Is Seidl's plan optimal for four electrons with a softened Coulomb repulsion?

On a continuous line, the unit cells from x = 0 to 13 have constant densities ρ = A 0.25, B 0.3, C 0.4, D 0.45, E 0.6, F 0.45, G 0.4, H 0.3, J 0.25, K 0.2, L 0.15, M 0.15, P 0.1. Pairs at distance d repel with w = 1/√(d² + 6.25). V is the least mean repulsion of any plan, a joint distribution of the 4 positions with density ρ.

Bounds on V are rounded outwards (lower ones down, upper ones up), and percentages come from the printed numbers. Numbers after “at least” are rounded down, and those after “within” up, as is the constant κ.

With ∫xρ = 21.75 and ∫x²ρ ≈ 156.733, the mean d² of a pair is at most (2/3)(156.733 − 473.063/4) ≈ 25.64, which would need a fixed centre of mass. As w is falling and convex in d², V ≥ 1.062.

The running totals of ρ are 0.25, 0.55, 0.95, 1.4, 2, 2.45, 2.85, 3.15, 3.4, 3.6, 3.75, 3.9, 4. Seidl's plan puts particles where they reach t, t + 1, t + 2 and t + 3, for t uniform in (0, 1), moving linearly through
t | positions | repulsion, at the unrounded positions
0 | 0, 3.11, 5, 7.5 | 1.356
0.15 | 0.6, 3.44, 5.33, 8 | 1.364
0.25 | 1, 3.67, 5.56, 8.4 | 1.364
0.4 | 1.5, 4, 5.89, 9 | 1.356
0.45 | 1.67, 4.08, 6, 9.25 | 1.348
0.55 | 2, 4.25, 6.25, 9.75 | 1.333
0.6 | 2.13, 4.33, 6.38, 10 | 1.322
0.75 | 2.5, 4.58, 6.75, 11 | 1.273
0.85 | 2.75, 4.75, 7, 11.67 | 1.245
0.9 | 2.88, 4.83, 7.17, 12 | 1.230
0.95 | 3, 4.92, 7.33, 12.5 | 1.206
1 | 3.11, 5, 7.5, 13 | 1.183
Integrating over t gives V ≤ 1.315304. The plan would be optimal if w were convex in d, but w is concave below d ≈ 1.77. The tangent at d = 3.19 stays under w down to 0, and using it on that stretch makes w convex and gives V ≥ 1.301915. The two differ because neighbours come within 1.89.

A plan on cell centres becomes a continuous one, with the same distances, when all particles slide together across their cells. This one gives V ≤ 1.3234:
probability | cells | d | repulsion, rounded
0.15 | ADFH | 3, 5, 7, 2, 4, 2 | 0.2561 + 0.1789 + 0.1345 + 0.3123 + 0.2120 + 0.3123 = 1.4061
0.1 | ADFJ | 3, 5, 8, 2, 5, 3 | 0.2561 + 0.1789 + 0.1193 + 0.3123 + 0.1789 + 0.2561 = 1.3016
0.15 | BDFJ | 2, 4, 7, 2, 5, 3 | 0.3123 + 0.2120 + 0.1345 + 0.3123 + 0.1789 + 0.2561 = 1.4061
0.05 | BEFK | 3, 4, 8, 1, 5, 4 | 0.2561 + 0.2120 + 0.1193 + 0.3714 + 0.1789 + 0.2120 = 1.3497
0.1 | BEGK | 3, 5, 8, 2, 5, 3 | 0.2561 + 0.1789 + 0.1193 + 0.3123 + 0.1789 + 0.2561 = 1.3016
0.05 | CEGK | 2, 4, 7, 2, 5, 3 | 0.3123 + 0.2120 + 0.1345 + 0.3123 + 0.1789 + 0.2561 = 1.4061
0.15 | CEGL | 2, 4, 8, 2, 6, 4 | 0.3123 + 0.2120 + 0.1193 + 0.3123 + 0.1538 + 0.2120 = 1.3217
0.1 | CEGM | 2, 4, 9, 2, 7, 5 | 0.3123 + 0.2120 + 0.1071 + 0.3123 + 0.1345 + 0.1789 = 1.2571
0.05 | CEHM | 2, 5, 9, 3, 7, 4 | 0.3123 + 0.1789 + 0.1071 + 0.2561 + 0.1345 + 0.2120 = 1.2009
0.05 | CEHP | 2, 5, 10, 3, 8, 5 | 0.3123 + 0.1789 + 0.0970 + 0.2561 + 0.1193 + 0.1789 = 1.1425
0.05 | DEHP | 1, 4, 9, 3, 8, 5 | 0.3714 + 0.2120 + 0.1071 + 0.2561 + 0.1193 + 0.1789 = 1.2448

For a lower bound, take any plan and round each coordinate up or down at random, independently and without bias, to a mesh of spacing h. That adds a variance of h²/6 on average, so if w″ ≤ κ the repulsion rises by at most κh²/6 for each pair, or κh² in all. Here w″ peaks at d² = 9.375, and κ = 0.013 suffices. Whatever the plan, each cell's weight goes equally to its ends, giving node occupations m. So for any potential u on the nodes, the rounded plan costs at least the mesh bound, Σmu + min(repulsion − Σu), minimized over all their configurations. For h = 1, with an optimal u rounded:
x = 0, 1, 2, 3, 4, 5, 6, 7, 8, 9, 10, 11, 12, 13: m = 0.125, 0.275, 0.35, 0.425, 0.525, 0.525, 0.425, 0.35, 0.275, 0.225, 0.175, 0.15, 0.125, 0.05; u = 0.1591, 0.2637, 0.3683, 0.4699, 0.5058, 0.5251, 0.4892, 0.4439, 0.3796, 0.275, 0.1906, 0.115, 0.0503, 0
Rounded down, Σmu is 1.54867 and the minimum is −0.23213, with particles at 1, 4, 5 and 8.

Finer meshes, with upper bounds from sliding plans across cells of side h (the best of which stands for V in gap/V), give
h | nodes | mesh bound | κh², rounded up | V ≥ | V ≤ | gap/V | time
1 | 14 | 1.3165 | 0.0130 | 1.3035 | 1.3234 | 1.5% | 0.01 s
1/2 | 27 | 1.3157 | 0.0033 | 1.3124 | 1.3172 | 0.36% | 0.03 s
1/4 | 53 | 1.31532 | 0.00082 | 1.31450 | 1.31581 | 0.10% | 0.2 s
1/8 | 105 | 1.315344 | 0.000204 | 1.315140 | 1.315401 | 0.020% | 2 s

The best of these bounds are 1.315140 ≤ V ≤ 1.315304, so Seidl's plan is within 0.013%, but not proved optimal. Changing the range in w = 1/√(d² + s), and taking the better of the mesh h = 1/8 and the bounds from Seidl's plan:
s | V ≥ | V ≤ | Seidl's plan | which is
1 | 1.6395 | 1.6396 | 1.6396 | optimal, as the tangent at d = 1.28 leaves w unchanged at all its distances
2.25 | 1.533871 | 1.533878 | 1.533878 | within 0.00046%, but not proved optimal
16 | 1.04736 | 1.04750 | 1.05045 | too high by at least 0.28%
56.25 | 0.68467 | 0.68472 | 0.68848 | too high by at least 0.54%